Stark shift of ethynol at 80 kV/cm

Treat ethynol (SMILES C#CO) as a rigid rotor with principal axes a, b and c, ignoring nuclear spin. Its calculated dipole (B3LYP/def2-SVPD) is 0.65 D along the a axis and 1.53 D along the b axis. With no angular momentum about the field, a state is a function of the field's direction n = (x, y, z) in the frame (a, b, c). In GHz, with its rounded rotational constants, a coupling of 0.5034 per D·kV/cm and L = −i n×∇ on the unit sphere,

H = 667.1 L_x² + 9.69 L_y² + 9.551 L_z² − 26.2x − 61.6y.

Bound its lowest eigenvalue E, and how well 80 kV/cm orients the dipole. All claims are about this model, not about experiment.

Bounds, including derived ones and any figure marked "at least", are rounded outwards (lower ones down, upper ones up), and the field term's minimum is rounded down. Gaps and percentages come from the printed bounds.

The field term alone gives E ≥ −66.9403. To use the kinetic energy, take Barta's bound E ≥ min Hψ/ψ with ψ = exp(k·n). The linear part of this local energy is (19.241k_x − 26.2)x + (676.651k_y − 61.6)y, when k_z = 0, and the rest is −667.1(n×k)_x² − 9.69(n×k)_y² − 9.551(n×k)_z². Cancelling the linear part, with k ≈ (1.36, 0.091, 0), proves E ≥ −23.5. The better choice k = (0.76, 0.088, 0) has

Hψ/ψ ≈ −11.577x − 2.055y − 0.074x² + 1.278xy − 5.517y² − 10.763z².

Add 10.77(x² + y² + z² − 1), which is zero, and complete the squares:

10.7(x + 0.05972y − 0.5412)² + 5.215(y − 0.1307)² + 0.007034z² − 13.992.

Done in exact fractions, this gives E ≥ −14.00.

From above, k = (1, 0.09, 0) has |⟨n⟩| = coth 2|k| − 1/(2|k|) = 0.538718, with |k| = 1.00404, and energy (0.538718/1.00404)(9.6205·1² + 338.3255·0.09² − 26.2·1 − 61.6·0.09). Hence E ≤ −10.39.

For a convergent ladder, keep the spherical harmonics up to J, and within the rest replace the field term by its minimum, about −66.9403. That lowers H and leaves only shell J + 1 coupled; higher shells lie above 9.551(J + 2)(J + 3) − 66.9403. At J = 0 the coupled levels solve E = −26.2²/[3(−47.70 − E)] − 61.6²/[3(609.71 − E)], the rest of shell 1 lies at 609.85, and the bound is the least of all these.

J | lower | Ritz (upper) | gap/|E| | time
0 | −53 | 0 | 504% | 6 ms
1 | −17.5 | −9.7 | 74% | 5 ms
2 | −10.514 | −10.491 | 0.22% | 5 ms
3 | −10.505588 | −10.505524 | 0.00061% | 6 ms
4 | −10.505582 | −10.505581 | 9.5×10⁻⁶% | 8 ms

So the exponentials miss E by 33% from below and 1.1% from above, and the ladder passes them at J = 2 and J = 2. Second-order perturbation theory, −(26.2²/19.241 + 61.6²/676.651)/3 = −13.76, is too low by at least 3.2. Harmonic libration about the field, with quanta 35.76 and 275.4, gives half their sum less 66.9403, or 88.64, too high by at least 99. Taken alone, the dipole along a gives [−8.9965, −8.9964] and the dipole along b gives [−1.8769, −1.8768]; their sum is too low by at least 0.36.

E is concave in the field, and its slope against the relative field is −√(26.2² + 61.6²)⟨cos⟩, for the angle between dipole and field. At 79.2 and 80.8 kV/cm it is at least −10.33324 and −10.67873, against at most −10.50558 midway. So (−10.33324 + 10.50558)/0.01 ≤ √(26.2² + 61.6²)⟨cos⟩ ≤ (−10.50558 + 10.67873)/0.01, and for ethynol ⟨cos⟩ lies in [0.2574, 0.2587]. The last Ritz state has ⟨n⟩ = (0.543, 0.049, 0), uncertified, for a dipole along (0.391, 0.92, 0). The next eigenvalue of this H, 19.241 above E without a field, lies in [21.82986, 21.82987] by the last row's matrices, which is 32.3354 to 32.3355 above it.

Gaps and ratios use the printed bounds unless stated. Intermediate decimals and uncertified values are each rounded from full precision, but the libration estimate uses the printed ones. The comparisons with E use the table's best bounds, which are tighter than the worked exponentials'.